Free energy of a sixteen-vertex model on the square lattice

Each edge of the infinite square lattice is empty (0) or carries a bond (1). A vertex has Boltzmann weight 3 with one bond, two bonds in line or two bonds at a right angle; 2 with four bonds; and is otherwise forbidden. Bound κ = lim Z^(1/N), where Z sums these weights on a rectangle of N vertices, with the outgoing edges free. The free energy per vertex is −kT ln κ.

Bounds are rounded outwards (lower ones down, upper ones up), and the gaps between them come from the printed numbers.

Let λₙ and μₙ be the growth factors of Z per row on an open strip and on a cylinder, with rows of n vertices. Building Z column by column instead uses a matrix S that is symmetric, because the weights are mirror symmetric. Rayleigh's principle for S, with half of a strip as trial vector, gives κ^(n−m) ≥ λₙ/λₘ for even m < n, and tr Sⁿ gives κⁿ ≤ μₙ for even n (Calkin–Wilf).

Each growth factor is the top eigenvalue of a transfer matrix T, in which a row stands for the n edges that lead to the next. Rows equivalent under spatial symmetry form one class. Entry (i, j) sums the weights of all rows of class j that can follow one of class i. Rows that are forbidden, or that nothing can follow, are left out.

With no vertices a row is one free edge, so λ₀ = 2.
Strip of 1, on 0, 1: T = [9 9; 9 5], so λ₁ = 7 + √85 ≈ 16.220.
Strip of 2, on 00, 01, 11: T = [45 72 45; 36 66 24; 45 48 13] maps (42, 33, 29) to (5571, 4386, 3851), so 5571/42 ≤ λ₂ ≤ 4386/33. Numerically, λ₂ ≈ 132.79.
Cylinder of 2, joined both ways round, on 00, 01, 11: T = [27 36 27; 18 33 9; 27 18 13] has the characteristic factor x³ − 73x² + 132x + 7776, so μ₂ ≈ 69.490.
Strip of 3, on 000, 001, 010, 011, 101, 111: T = [216 378 135 378 135 216; 189 243 189 315 81 117; 135 378 99 180 216 126; 189 315 90 177 117 66; 135 162 216 234 48 63; 216 234 126 132 63 35] maps (35, 28, 27, 24, 21, 21) to (38232, 30240, 29484, 25956, 23040, 22740), so 30240/28 ≤ λ₃ ≤ 23040/21. Numerically, λ₃ ≈ 1086.2.
Cylinder of 3, on 000, 001, 011, 111: T = [108 243 243 108; 81 225 198 72; 81 198 156 27; 108 216 81 35] maps (6, 5, 4, 4) to (3267, 2691, 2208, 2192), so 2691/5 ≤ μ₃ ≤ 2208/4. Numerically, μ₃ ≈ 544.24.
Strip of 4, on 0000, 0001, 0010, 0011, 0101, 0110, 0111, 1001, 1011, 1111: T = [1053 1782 1458 1944 972 810 1782 810 1458 1053; 891 1323 1458 1242 1026 891 1539 459 810 567; 729 1458 1296 1377 1296 351 999 729 1377 594; 972 1242 1377 1323 810 540 873 378 756 315; 486 1026 1296 810 1287 459 837 432 765 324; 810 1782 702 1080 918 225 468 1053 1188 360; 891 1539 999 873 837 234 489 567 639 186; 810 918 1458 756 864 1053 1134 261 450 306; 729 810 1377 756 765 594 639 225 420 171; 1053 1134 1188 630 648 360 372 306 342 97] maps (54, 43, 42, 37, 32, 36, 32, 34, 28, 28) to (481788, 380511, 373491, 328815, 284436, 321408, 281784, 304308, 250512, 247126), so 281784/32 ≤ λ₄ ≤ 304308/34. Numerically, λ₄ ≈ 8886.8.
Cylinder of 4, on 0000, 0001, 0011, 0101, 0111, 1111: T = [567 1620 1944 324 1620 567; 405 1377 1242 567 1188 297; 486 1242 1206 378 828 198; 162 1134 756 711 810 189; 405 1188 828 405 609 81; 567 1188 792 378 324 97] maps (9, 7, 6, 5, 5, 5) to (40662, 30996, 27324, 22482, 22404, 22166), so 30996/7 ≤ μ₄ ≤ 27324/6. Numerically, μ₄ ≈ 4486.1.

Each eigenvalue lies between a Rayleigh quotient and the largest ratio (Tv)ᵢ/vᵢ of a positive vector (Collatz–Wielandt), and what follows uses those enclosures unrounded, or the exact values. The table skips some odd n, takes the best m, and gives the least gap so far in ln κ over the estimated entropy, Δ ≈ 1.02 per vertex.
n | m | κ ≥ | κ ≤ | gap/Δ | time
1 | 0 | 8.1097 | – | – | <0.01 s
2 | 0 | 8.1483 | 8.3361 | 2.2% | <0.01 s
3 | 2 | 8.1800 | – | 1.9% | <0.01 s
4 | 2 | 8.1806 | 8.1841 | 0.042% | <0.01 s
5 | 4 | 8.1811 | – | 0.036% | <0.01 s
6 | 4 | 8.181173 | 8.181265 | 0.0011% | <0.01 s
8 | 6 | 8.1811816 | 8.1811849 | 4.0×10⁻⁵% | <0.01 s
10 | 8 | 8.18118182 | 8.18118196 | 1.7×10⁻⁶% | 0.01 s
12 | 10 | 8.1811818306 | 8.1811818364 | 7.0×10⁻⁸% | 0.03 s

Parity matters here: λ₂/λ₁ = 8.1871 exceeds κ and μ₃^(1/3) = 8.164 is below κ. The trial vector may also weight the states 0, 1 along each side of the strip: (6, 5) lifts √(λ₂/λ₀) from 8.1483 to 8.1768, and (6, 5) lifts √(λ₄/λ₂) from 8.180657 to 8.181134.

Altogether 2.10183661824 ≤ ln κ ≤ 2.10183661896. With all weights raised to the powers 1 ∓ 0.0001, μ₁₂ gives κ ≤ 8.1802964986 and κ ≤ 8.1820672706. As ln κ is convex in that power, chords to κ ≥ 8.1811818306 bound its slope, the mean log weight per vertex: 1.082215 ≤ ⟨ln w⟩ ≤ 1.082231. So the entropy has 1.019605 ≤ ln κ − ⟨ln w⟩ ≤ 1.019622.